Temple's bound for H₇⁶⁺ as a piece of the square lattice

Nuclei 1–7, each of charge 1, are fixed in the xy plane at (0,0), (0,1), (0,2), (1,0), (1,2), (2,1) and (2,2), in units of 1.2. An electron in ℝ³, at distances r₁, …, r₇ from them, has H = −½Δ − 1/r₁ − … − 1/r₇ in atomic units. We enclose its ground energy E from a trial function's mean ⟨H⟩ and variance σ².

Bounds are rounded outwards (lower ones down, upper ones up), and gaps come from the printed numbers. Each basis's ⟨H⟩ and Eckart's numerator are rounded up, and ρ and Eckart's denominator down.

The point group C₂v makes the sites within {1,7}, {2,5} and {4,6} equivalent. The distances, which the sums use unrounded, are
site | to 1 | to 2 | to 3 | to 4 | to 5 | to 6 | to 7 | others' charge/distance, summed | ⟨H⟩ in its 1s orbital
1 | 0 | 1.2 | 2.4 | 1.2 | 2.68 | 2.68 | 3.39 | 3.12 | −3.26
2 | 1.2 | 0 | 1.2 | 1.70 | 1.70 | 2.4 | 2.68 | 3.63 | −3.68
3 | 2.4 | 1.2 | 0 | 2.68 | 1.2 | 2.68 | 2.4 | 3.25 | −3.38
4 | 1.2 | 1.70 | 2.68 | 0 | 2.4 | 1.70 | 2.68 | 3.17 | −3.38

The ground state has no node, so the group leaves it unchanged, and all trial functions below are invariant too. If ρ is at most the next level of that symmetry, then ⟨(H−E)(H−ρ)⟩ ≥ 0, so E ≥ ⟨H⟩ − σ²/(ρ − ⟨H⟩) once ⟨H⟩ < ρ. Birman–Schwinger with N Sturmian shells on each of the 7 sites and a bounded tail certifies these floors under the first three such levels:
N | lowest | second | third | time
2 | −5.20 | −4.84 | −4.45 | 50 ms
4 | −4.37 | −3.60 | −2.95 | 50 ms
6 | −4.32 | −3.51 | −2.77 | 0.1 s
8 | −4.32 | −3.49 | −2.74 | 0.3 s
12 | −4.308 | −3.482 | −2.721 | 3.2 s
So take ρ = −3.49.

As a first trial function u, add up
−2e^(−0.25rᵢ²) + 4e^(−2rᵢ²) for i = 1,7;
6e^(−0.25rᵢ²) + 10e^(−2rᵢ²) for i = 2,5;
−4e^(−0.25r₃²) + 7e^(−2r₃²);
e^(−0.25rᵢ²) + 4e^(−2rᵢ²) for i = 4,6.
With T = −½Δ and V = T − H, normalized u has ⟨T⟩ = 0.758, ⟨V⟩ = 4.905, ‖Tu‖² = 2.01, 2⟨Tu,Vu⟩ = 10.15 and ⟨V²⟩ = 26.43. So ⟨H⟩ is in [−4.148, −4.147] and σ² = ‖Hu‖² − ⟨H⟩² ≈ 2.01 − 10.15 + 26.43 − 17.20, from unrounded integrals, is at most 1.10, which gives E ≥ −4.148 − 1.10/0.657 ≥ −5.83.

Now give each site Gaussians with exponents 0.05×2.5ʲ, j = 0–31 for s, 1–10 for p, 1–6 for d and 2–4 for f, and keep their combinations of that symmetry; the interval integrals take 42 s. Temple uses the Ritz vector, and Lehmann's bound is Temple's maximized over the basis, which grows in j or in angular momentum, whichever gives the smaller σ². The split is the percentage of σ² within 0.08 of a site, from 0.08 to 0.8, and beyond 0.8 (uncertified).
basis | size | ⟨H⟩ | σ² ≤ | split | Temple | Lehmann | its gap/(−E)
s, j≤3 | 16 | −4.196 | 1.04 | 32/50/18 | −5.67 | −5.57 | 32%
s, j≤6 | 28 | −4.247 | 0.558 | 59/24/17 | −4.99 | −4.93 | 16%
s, j≤10 | 44 | −4.248 | 0.251 | 28/34/38 | −4.58 | −4.55 | 7.0%
sp, j≤10 | 114 | −4.3042 | 0.0773 | 86/7/7 | −4.400 | −4.395 | 2.1%
sp, j≤15 | 134 | −4.3042 | 0.0180 | 41/27/32 | −4.327 | −4.324 | 0.46%
spd, j≤15 | 200 | −4.30543 | 0.00777 | 90/4/6 | −4.3150 | −4.3145 | 0.21%
spd, j≤20 | 220 | −4.30543 | 0.00150 | 49/21/30 | −4.3073 | −4.3070 | 0.036%
spdf, j≤20 | 262 | −4.305476 | 0.000816 | 86/6/8 | −4.30648 | −4.30644 | 0.022%
spdf, j≤25 | 282 | −4.305476 | 0.000188 | 40/27/33 | −4.30571 | −4.30568 | 0.0047%
spdf, j≤31 | 306 | −4.305476 | 0.000121 | 7/42/51 | −4.30563 | −4.30560 | 0.0029%
In the last row Temple's bound is 0.000121/0.815 ≈ 0.00015 under ⟨H⟩, and beats the Sturmian floor −4.308.

Raising the top exponent from 46566 to 4.5×10⁶ divides σ² by 5.2 and lifts Temple's bound by 0.0077, while the unrounded ⟨H⟩ moves by 6×10⁻⁹. A missing cusp costs variance in proportion to (charge × ψ)² at the site. The best ψ has |ψ| = 0.24 at {1,7}, |ψ| = 0.49 at {2,5}, |ψ| = 0.35 at {3} and |ψ| = 0.25 at {4,6}, which, counting every site, predicts shares of 14%, 57%, 14% and 15% (rounded to total 100%); within 0.08 of the sites, the row spd, j≤15 has 14%, 56%, 15% and 15% (rounded to total 100%).

Leaving out some of the 306 functions moves the two unrounded bounds as follows:
left out | ⟨H⟩ rises by | Lehmann falls by
j>10 | 5.3×10⁻⁶ | 0.078
exponents up to 0.125 | 1.4×10⁻⁶ | 1.1×10⁻⁵
p | 0.00054 | 0.013
d | 0.00053 | 0.0055
f | 4.5×10⁻⁵ | 0.00055
those on {1,7} | 0.0039 | 0.016
those on {2,5} | 0.019 | 0.061
those on {3} | 0.0036 | 0.0053
those on {4,6} | 0.0065 | 0.0059

The second level's floor from N = 2, −4.84, is under E itself and can't serve as ρ. With ρ = −3.6 from N = 4, Temple's last gap would be 0.00017 in place of 0.00015. Ignoring symmetry, ρ couldn't exceed the first excited level, about −3.685 (uncertified), which would widen the gap at least 1.3-fold. Lehmann's method with two levels under ρ = −2.73 gives E ≥ −4.30554. Its floor for the second level of this symmetry, with the second Ritz value, puts that level in [−3.478013, −3.477928], which is [0.82746, 0.82762] above E. By Eckart's inequality, at most (⟨H⟩ − E)/(ρ − E) ≤ 6.4×10⁻⁵/0.815 ≤ 7.9×10⁻⁵ of the last Ritz vector's squared norm lies outside the true state. Altogether −4.30554 ≤ E ≤ −4.305476.